Two qubits with Heisenberg exchange, and one mode with anisotropic coupling

With Pauli matrices X, Y, Z and an untruncated oscillator a, in units of a's quantum,
H = 1.5(Z₁ + Z₂) + 0.5(X₁X₂ + Y₁Y₂ + Z₁Z₂) + a†a + [(X₁ − 0.5iY₁ + 0.5X₂ − 0.25iY₂)a† + h.c.].
Bound the ground energy E from below, by sums of squares and by constraints on the ground state's moments.

Bounds are rounded outwards (lower ones down, upper ones up). Gaps and percentages come from the printed numbers, unless stated otherwise.

H is real and commutes with Z₁Z₂(−1)^(a†a). A Ritz state with up to 16 quanta gives E ≤ −2.8811991, which is S ≈ 0.381 below the uncoupled level at −2.500. Dropping the square A†A with A = X₁ − 0.5iY₁ + 0.5X₂ − 0.25iY₂ + a leaves −1.5625 + 0.5Z₁ + 1.25Z₂ − 0.5(X₁X₂ − Z₁Z₂) + 0.25Y₁Y₂, so E ≥ −2.9665, a gap of 0.22 S.

Any other squares A†A may be dropped too, if what remains acts on the qubits alone. Letting A combine a, a† and qubit operators of the same symmetry gives −2.8858, closing 95% of that gap. Further terms in A, the best pair first, with the runners-up in brackets:
Z₁Z₂a and Z₁Z₂a†: −2.8823, 99% closed (in their place, the pair with Z₁a would reach about −2.8825 and that with Y₁Y₂a −2.8825).
X₁X₂a and X₁X₂a†: −2.88197, 99% closed (in their place, the pair with Y₁Y₂a would reach about −2.88197 and that with Z₁a −2.88222).
Z₂a and Z₂a†: −2.88157, 99.6% closed (in their place, the pair with iX₁Y₂a would reach about −2.88161 and that with Z₁a −2.88181).

Allowing every A that is linear in the oscillator is the same as minimizing ⟨H⟩ over moments of degree 2 with all ⟨A†A⟩ ≥ 0, and gives −2.881238. An eigenstate also has ⟨[H, O]⟩ = 0, which that optimum violates. Of the most violated cases, these four gain most, with shares from unrounded bounds:
[H, Z₁X₂a] = −0.5Z₁ + 0.5X₁X₂ − iY₁X₂ − 0.25Z₁Z₂ − i(Y₁a − Y₂a) − Z₁X₂a + 3iZ₁Y₂a − X₁X₂a² + X₁X₂a†a − 2i(Y₁X₂a² + Y₁X₂a†a) + 0.5(Z₁Z₂a² − Z₁Z₂a†a) has the mean −0.0026. Imposed alone, it closes 2.1% of what is left.
[H, X₁Z₂a] = −Z₂ + 0.25X₁X₂ − 0.5iX₁Y₂ − 0.5Z₁Z₂ + i(Y₁a − Y₂a) − X₁Z₂a + 3iY₁Z₂a − 0.5(X₁X₂a² − X₁X₂a†a) − i(X₁Y₂a² + X₁Y₂a†a) + Z₁Z₂a² − Z₁Z₂a†a has the mean −0.0011. Imposed alone, it closes under 1% of what is left.
[H, X₂a] = −0.5 − 0.25Z₂ − X₁X₂ + 0.5iY₁X₂ − X₂a + 3iY₂a − i(Y₁Z₂a − Z₁Y₂a) + 0.5(Z₂a² − Z₂a†a) has the mean −8.6e-4. Imposed alone, it closes under 1% of what is left.
[H, iY₁a] = −0.5 − Z₁ − 0.5iY₁X₂ − 0.25Y₁Y₂ + 3X₁a − iY₁a + X₁Z₂a − Z₁X₂a − 2(Z₁a² + Z₁a†a) has the mean 0.0021. Imposed alone, it closes under 1% of what is left.
A ground state has ⟨O†[H, O]⟩ ≥ 0 as well, since O cannot lower its energy. One case limits the fourth moment:
O = a²: ⟨2X₁a†²a − iY₁a†²a + X₂a†²a − 0.5iY₂a†²a + 2a†²a²⟩ ≤ 0.

In the table O runs over the products whose commutator fits the degree, and ⟨Oᵢ†[H, Oⱼ]⟩ is a positive matrix. A row keeps the bound from a subset of its constraints if that came out higher.
constraints | moments | lower bound | gap/S | time
degree 2: squares | 27 | −2.881238 | 1.0e-4 | 10 ms
and [H, O] | 27 | −2.881234 | 9.2e-5 | 10 ms
and O†[H, O] | 27 | −2.881233 | 8.9e-5 | 20 ms
degree 4: squares alone | 65 | −2.881238 | 1.0e-4 | 30 ms
and O†[H, O] for O = a² | 65 | −2.8812051 | 1.6e-5 | 20 ms
and [H, O] | 65 | −2.8812016 | 6.6e-6 | 20 ms
and O†[H, O] | 65 | −2.8812016* | 6.6e-6 | 60 ms
*Proved, but the solver was too inaccurate to tell whether these constraints give more.
Squares of degree 4 alone gain nothing, as their quartic terms cannot cancel. The solver's residuals are bounded with the ground state's ‖aᵏψ‖ ≤ 2.25ᵏ, which follows from taking those powers for O. Maximizing ⟨H⟩ under the last row's constraints gives E ≤ −2.8793 with no trial state.

With ⟨H⟩ held below the Ritz bound, the sixth row encloses these moments of the equal mixture of ground states:
moment | first row's optimum (uncertified) | proved
⟨Z₁⟩ | −0.352 | [−0.3530, −0.3526]
⟨Z₂⟩ | −0.893 | [−0.8933, −0.8932]
⟨X₁X₂⟩ | 0.392 | [0.3918, 0.3920]
⟨Y₁Y₂⟩ | −0.037 | [−0.0369, −0.0367]
⟨Z₁Z₂⟩ | 0.318 | [0.3187, 0.3191]
⟨X₁a⟩ | −1.022 | [−1.0221, −1.0218]
⟨iY₁a⟩ | −0.123 | [−0.1230, −0.1226]
⟨X₂a⟩ | −0.546 | [−0.5460, −0.5458]
⟨iY₂a⟩ | 0.080 | [0.0802, 0.0804]